Bounds from concavity in the depleted Kondo model on a chain with triangles, hexagons and four sites per cell at n = 1

Spin-½ electrons move on an infinite one-dimensional lattice with sites A, B, C and D in each cell. Each site i of kind A or D also has a localized spin ½, labelled i′. Each cell's bonds, with the far end's cell offset in brackets, are of three types:
  α: A–B, A–C, B–D, C–D
  β: A–D
  γ: B–B(1), C–C(1)
Coordination numbers are 3 for A and D, and 4 for B and C.

  H = −Σ_bonds t T_ij + Σ_sites J_K S_i·S_i′,

with T_ij = Σ_σ (c†_iσ c_jσ + h.c.), n_i = n_i↑ + n_i↓ and S_i the spin at i. Here t = 1; J_K = −2 on A and D; J_K = 0 on B and C. There is n = 1 electron per site, and e is the ground-state energy per site. Let x = −2 be the value of J_K where it is not zero. What do energy bounds at other values of x prove about w = ⟨∂H/∂x⟩ per site, in any ground state at x = −2?

Bounds on e and w are rounded outwards (lower ones down, upper ones up). Gaps come from the printed numbers.

Here w = 0.5⟨S_i·S_i′ on A and D⟩, averaged over equivalent terms. The ground state at x = −2 is a trial state at any other x, so e(x) ≤ e(−2) + (x + 2)w. A lower bound at a larger x therefore limits w from below, and one at a smaller x from above.

Lower bounds come from Anderson's argument. In a symmetry-averaged state equivalent terms have equal means, so one cell of H − μ Σ n_i has the same mean as any cluster operator h with the same total coefficient for each type of term. That mean is at least the lowest level of h over all particle numbers, or the sum of these if several clusters share h. The equivalent sites are A ~ D and B ~ C. The coefficients are optimized on the sites A0 B0 D0 (I) and A0 B0 B1 (II), and then on A0 B0 C0 D0 B1, there with T_ij and S_i·S_j allowed on further pairs, in 0.5 s a point. Sites are named by position, so B1 is site B of cell 1. Upper bounds are from matrix-product states of bond dimension up to 56. The gap between the two is given relative to the energy that the upper bound gains over uncorrelated sites, filled at random so as to minimize just the on-site terms.

At x = −2, with sites numbered from 1 as listed, the coefficients on three sites, at μ = 0.64, round to
  h on I = −2.34(T_12 + T_23)/2 − T_13 − 3.94(S_1·S_1′ + S_3·S_3′)/2 − 1.28(n_1 + n_3)/2 − 1.31 n_2.
  h on II = −1.66 T_12 − 2 T_23 − 0.06 S_1·S_1′ + 0.02 n_2 + 0.01 n_3.
With 0, 1, 2, … electrons the lowest levels are about 0.00, −3.43, −6.437, −6.468, −6.465, −6.03, −5.18 on I; 0.00, −2.59, −5.172, −5.177, −5.164, −2.56, 0.06 on II. The proved minima give e ≥ [−6.4681 − 5.1773 + 0.64 × 4]/4 ≥ −2.272.

At x = −4, the coefficients on three sites, at μ = 0.42, round to
  h on I = −2.22(T_12 + T_23)/2 − T_13 − 6.4(S_1·S_1′ + S_3·S_3′)/2 − 0.98(n_1 + n_3)/2 − 1.12 n_2.
  h on II = −1.78 T_12 − 2 T_23 − 1.6 S_1·S_1′ + 0.14 n_1 + 0.14 n_2 + 0.14 n_3.
The levels are about 0.00, −3.38, −6.15, −6.212, −6.209, −5.51, −4.20 on I; 0.00, −2.64, −5.12, −5.178, −4.84, −2.08, 0.84 on II. The proved minima give e ≥ [−6.2119 − 5.1781 + 0.42 × 4]/4 ≥ −2.428.

The table's other lower bounds, including all those on 5 sites, come from separate certificates that are not shown. Unless stated otherwise, what follows uses the better lower bound in each row.
x | lower bound, 3 sites | lower bound, 5 sites | upper bound | uncorrelated sites | gap
−8 | −2.776 | −2.445 | – | – | –
−6 | −2.597 | −2.263 | – | – | –
−4 | −2.428 | −2.099 | −1.685 | −0.500 | 35%
−3 | −2.348 | −2.024 | – | – | –
−2 | −2.272 | −1.958 | −1.529 | −0.250 | 34%
−1.5 | −2.235 | −1.928 | – | – | –
−1 | −2.201 | −1.901 | −1.469 | −0.125 | 32%
−0.5 | −2.170 | −1.879 | – | – | –
0 | −2.143 | −1.863 | – | – | –

The chords from x = −2 are:
  to −8: w ≤ (−1.529 + 2.445)/6 ≤ 0.153
  to −6: w ≤ (−1.529 + 2.263)/4 ≤ 0.184
  to −4: w ≤ (−1.529 + 2.099)/2 ≤ 0.285
  to −3: w ≤ (−1.529 + 2.024) ≤ 0.495
  to −1.5: w ≥ (−1.928 + 1.529)/0.5 ≥ −0.798
  to −1: w ≥ (−1.901 + 1.529) ≥ −0.372
  to −0.5: w ≥ (−1.879 + 1.529)/1.5 ≥ −0.234
  to 0: w ≥ (−1.863 + 1.529)/2 ≥ −0.167
So −0.167 ≤ w ≤ 0.153, from x = 0 and −8. The trial state has 0.071 (uncertified). With three sites the range is −0.307 to 0.208. The short chord to −1.5 is not the best, and over so small a step the gap 0.429 amounts to 0.86 in w.

At x = −4 the best chords go to 0 and −8: w ≥ (−1.863 + 1.685)/4 ≥ −0.045 and w ≤ (−1.685 + 2.445)/4 ≤ 0.190, against 0.083 in the trial state.
At x = −1 the best chords go to 0 and −8: w ≥ (−1.863 + 1.469) ≥ −0.394 and w ≤ (−1.469 + 2.445)/7 ≤ 0.140, against 0.038 in the trial state.
These two ranges overlap, so they do not prove that w changes at all. Concavity also fills in the table: e(−1.75) is at least the average of −1.958 and −1.928, so at least −1.943, and at most −1.529 + 0.25 × (0.153) ≤ −1.490.